Moment hierarchy for the spin-1/2 Heisenberg model on the triangle-decorated body-centred cubic lattice, J = (1, 0.5)

Spins 1/2 sit on the infinite body-centred cubic lattice with an extra site joined to both ends of every bond. Its 3D cell has five sites (A, B1 to B4), and A(1,0,0) is A shifted by (1,0,0) cells. Each cell's twelve bonds form two symmetry classes:
class 1, J₁ = 1: A–A(1,0,0), A–A(0,1,0), A–A(0,0,1), A–A(1,1,1) (original bonds, making a connected net)
class 2, J₂ = 0.5: A–B1, A–B1(0,0,−1), A–B2, A–B2(1,0,0), A–B3, A–B3(−1,−1,−1), A–B4, A–B4(0,1,0) (making a connected net)
H = Σ J Sᵢ·Sⱼ counts each bond once, with ħ = 1. Bound the ground-state energy per site, e.

Bounds and proved ranges are rounded outwards (lower ends down, upper ends up), and a tiny safety margin can shift even round values. Gaps and percentages come from the printed numbers.

Let c₁, c₂ be the means of ⟨S·S⟩ over each class. Then e = 0.8 c₁ + 0.8 c₂. Adding angular momenta shows 8c₁ ≥ −5/2 on an eight-arm star and c₁ + 2c₂ ≥ −3/4 on a triangle (A, B1, A(0,0,1)). Multiplying by 0.05 and 0.4 and summing gives e ≥ −0.4250.

Any state bounds e from above. These repeat a unit along the given cell vectors, perhaps with commuting or disjoint gates on top, so that interval arithmetic can evaluate them on the infinite lattice.
optimized unit | repeated by | e ≤
ten unentangled spins | (1,1,0) (1,0,1) (0,1,1) | −0.225 + 10⁻⁶
ten spins with 24 commuting gates exp(−iθSᶻSᶻ), one a bond, in local axes | (1,1,0) (1,0,1) (0,1,1) | −0.2564
one 16-site and four 1-site clusters | (1,1,2) (1,−1,0) (0,1,−1) | −0.2368
one 16-site and four 1-site clusters joined by one 4-site gate | (1,1,2) (1,−1,0) (0,1,−1) | −0.2428

The matrix ⟨P†Q⟩ over any list of operators is positive semidefinite in every state. A ground state averaged over symmetries keeps its energy, so entries can be equated under translations and 48 point operations, and many vanish or coincide by spin symmetries and time reversal. Optimizing over the remaining entries, or moments, is a semidefinite program, whose dual certificate is verified in interval arithmetic. Lists are centred on A and B1, with 1 included, and reach is the sum of an operator's sites' distances from the centre, in bonds. For example, with A, A(1,0,0), B1 as sites 0 to 2, the matrix's real part, summed over components, includes
P \ Q | S₀ | S₁ | S₂ | iS₀×S₁ | iS₀×S₂
S₀ | 3/4 | c₁ | c₂ | −c₁ | −c₂
S₁ | c₁ | 3/4 | ⟨S₁·S₂⟩ | c₁ | 0
S₂ | c₂ | ⟨S₁·S₂⟩ | 3/4 | 0 | c₂
iS₀×S₁ | −c₁ | c₁ | 0 | 3/8 − (1/2)c₁ | (1/2)⟨S₁·S₂⟩
iS₀×S₂ | −c₂ | 0 | c₂ | (1/2)⟨S₁·S₂⟩ | 3/8 − (1/2)c₂

rung | operators added (how many at each centre) | moments | e ≥ | relative gap to −0.2564 | uncertified c₁, c₂ | seconds
1 | Sᵢ to reach 1 (17+3) | 11 | −0.6751 | 163% | −0.66, −0.19 | <0.1
2 | Sᵢ·Sⱼ on bonds to reach 2 (24+3) | 20 | −0.4392 | 71% | −0.38, −0.17 | <0.1
3 | Sᵢ×Sⱼ on bonds to reach 2 (24+3) | 38 | −0.3629 | 42% | −0.28, −0.17 | <0.1
4 | rank-2 SᵢSⱼ on bonds to reach 2 (24+3) | 38 | −0.3629 | 42% | −0.28, −0.17 | <0.1
5 | products of spins two steps apart to reach 2 (582+84) | 1077 | −0.2942 | 15% | −0.25, −0.12 | 3
6 | Sᵢ to reach 2 (99+31); Sᵢ·Sⱼ on bonds to reach 4 (192+57); Sᵢ×Sⱼ on bonds to reach 4 (192+57); rank-2 SᵢSⱼ on bonds to reach 4 (192+57) | 3184 | −0.2935 | 14% | −0.24, −0.12 | 39
Rank 2 is the symmetric traceless part of the tensor product, and pairs two steps apart get all three products. The levels of an eight-arm star require 8c₁ ≥ −2.5, but rungs 1 and 2 have −5.28 and −3.04. Rung 3 has −2.24.

Starting from rung 5's −0.2942, each group of operators is either dropped or extended by one shell, and the extensions' gains were used to choose rung 6:
operators | e ≥ if dropped | next reach (how many) | moments | e ≥ if extended
Sᵢ | −0.2942 | 2 (99+31) | 1077 | −0.2942
Sᵢ·Sⱼ on bonds | −0.2957 | 3 (136+31) | 1540 | −0.2942
Sᵢ×Sⱼ on bonds | −0.2942 | 3 (136+31) | 1974 | −0.2942
rank-2 SᵢSⱼ on bonds | −0.2943 | 3 (136+31) | 2417 | −0.2942
products of spins two steps apart | −0.3629 | not run | – | –
Dropping products of spins two steps apart costs most, 0.0687 or 182% of that rung's gap. Adding Sᵢ·Sⱼ on bonds gained 0.2359 at first, but only 0.0015 of that is lost by dropping them now.

Rung 6 raises the −0.4250 worked out above to −0.2935, with a separate certificate that isn't printed. So −0.2935 ≤ e ≤ −0.2564, which is 0.0314 to 0.0685 below the unentangled state's −0.225. Minimizing and maximizing a mean under rung 5 and e ≤ −0.2564 bounds it too.
symmetry-averaged mean | rung 6, uncertified | best trial state | proved range
c₁ | −0.243 | −0.241 | −0.300 to −0.097
c₂ | −0.124 | −0.080 | −0.223 to −0.020
S·S on A–B1(1,0,0) (2 steps) | 0.056 | not run | −0.134 to 0.152
S·S on A–A(1,1,0) (2 steps) | 0.167 | not run | ≥ −0.094

At other values of the spin S, rung 5 and a state with commuting gates, its repeating unit and angles chosen afresh for each row, give these bounds, beside the rung's uncertified means, all divided by S²:
S | e/S² ≥ | e/S² ≤ | relative gap | c₁ | c₂ | S·S on A–B1(1,0,0)
1 | −1.0708 | −0.9622 | 11% | −0.92 | −0.42 | 0.17
3/2 | −1.0218 | −0.9413 | 8.6% | −0.90 | −0.38 | 0.17
2 | −0.9947 | −0.9309 | 6.9% | −0.89 | −0.36 | 0.17
5/2 | −0.9774 | −0.9247 | 5.7% | −0.88 | −0.34 | 0.15
3 | −0.9653 | −0.9205 | 4.9% | −0.88 | −0.33 | 0.13